Random isotopes in a harmonic face-centred cubic lattice: the zero-point energy

Atoms of mass 1 on the infinite face-centred cubic lattice have one displacement x each. A site has 12 neighbours. A bond costs ½K(x_i − x_j)², with K = 1. Independently, with probability 1/2, each atom has its mass multiplied by 1/2.
Bound the quantum ground-state energy per atom, e, with ħ = 1.

Bounds and ranges, including those in percent, are rounded outwards (lower ends down, upper ends up). Gaps and other percentages come from the printed bounds.

Let ξ = 1 or 2 be the factor on an atom's inverse mass, so that ξ_k = ⟨ξᵏ⟩ = 3/2, 5/2, 9/2, 17/2, 33/2. With D the force-constant matrix in mass-weighted coordinates, e = ½ tr √D per atom. This is 1.706606 to 1.706628 if every ξ = 1, and 2.413506 to 2.413537 if every ξ = 2. It is jointly concave in the ξ's and, as a trace norm, jointly convex in their square roots. By Jensen's inequality, the uniform crystal with ξ = 3/2 gives e ≤ 2.09019, and that with ξ = 1.457 ≤ ⟨√ξ⟩² gives e ≥ 2.05998. The latter is also the energy of two pure domains, up to rounding, and in that form e ≥ 1/2 × 1.706606 + 1/2 × 2.413506 ≥ 2.06005.

At most μ₀ = 1 mode per atom can have ω > 0. The moments μ_k = tr Dᵏ per atom are sums over closed walks on the atoms. Staying has the weight 12/m, and stepping along a bond −K/m. Using one atom j times brings a factor ξ_j:
μ₁ = 12ξ₁ = 18
μ₂ = 144ξ₂ + 12ξ₁² = 387
μ₃ = 1728ξ₃ + 432ξ₁ξ₂ − 48ξ₁³ = 9234
μ₄ = 20736ξ₄ + 6912ξ₁ξ₃ + 3468ξ₂² − 2040ξ₁²ξ₂ + 264ξ₁⁴ = 468897/2
μ₅ = 248832ξ₅ + 103680ξ₁ξ₄ + 104400ξ₂ξ₃ − 26640ξ₁²ξ₃ − 26880ξ₁ξ₂² + 13440ξ₁³ξ₂ − 1680ξ₁⁵ = 12362121/2

Now 2e sums ω over the modes, and μ_k sums ω²ᵏ. By Hölder's inequality, e ≤ ½√(μ₀μ₁) ≤ 2.1214 and e ≥ ½√(μ₁³/μ₂) ≥ 1.9409. Polynomials that are nonnegative for ω ≥ 0 and have no odd power beyond ω, summed over the modes, do better:
(ω − 3)²(ω − 5)²(ω² + 16ω + 79) = ω⁶ − 83ω⁴ + 3811ω² − 15360ω + 17775 ≥ 0, so 30720e ≤ 17775μ₀ + 3811μ₁ − 83μ₂ + μ₃, or e ≤ 2.0667.
ω(ω − 4)²(ω − 5)²(101ω³ + 1818ω² + 11821ω + 29160) = 101ω⁸ − 8682ω⁶ + 291381ω⁴ − 5769200ω² + 11664000ω ≥ 0, so 23328000e ≥ 5769200μ₁ − 291381μ₂ + 8682μ₃ − 101μ₄, or e ≥ 2.0392.

Such polynomials with n double roots need the moments up to μ_2n, and the best roots are Gauss nodes. The moments are exact, from an expansion in the fluctuations of ξ with the listed number of terms.
n | μ_2n/μ_(2n−1) | terms | e ≥ | e ≤ | gap/upper bound | seconds from n − 1 to n
2 | 25.4 | 782 | 2.0443 | 2.0663 | 1.1% | 0.004
3 | 27.0 | 11534 | 2.0551 | 2.0622 | 0.34% | 0.02
4 | 27.8 | 157288 | 2.05862 | 2.06115 | 0.12% | 0.3
5 | 28.2 | 2069828 | 2.05963 | 2.06087 | 0.060% | 6
The moments haven't caught up with the lower bound from uniform crystals, and 2.06005 ≤ e ≤ 2.06087.

The random mixture lies at most 0.040% above two pure domains. At other probabilities, with n = 4 or the domains for the lower bound:
probability | μ₁ | μ₂ | e ≥ | e ≤ | excess over domains
0.1 | 13.2 | 201.72 | 1.77729 (domains) | 1.77805 | at most 0.043%
0.25 | 15 | 270.75 | 1.88333 (domains) | 1.88435 | at most 0.055%
0.75 | 21 | 504.75 | 2.23678 (domains) | 2.23767 | at most 0.040%
0.9 | 22.8 | 576.12 | 2.34281 (domains) | 2.34343 | at most 0.027%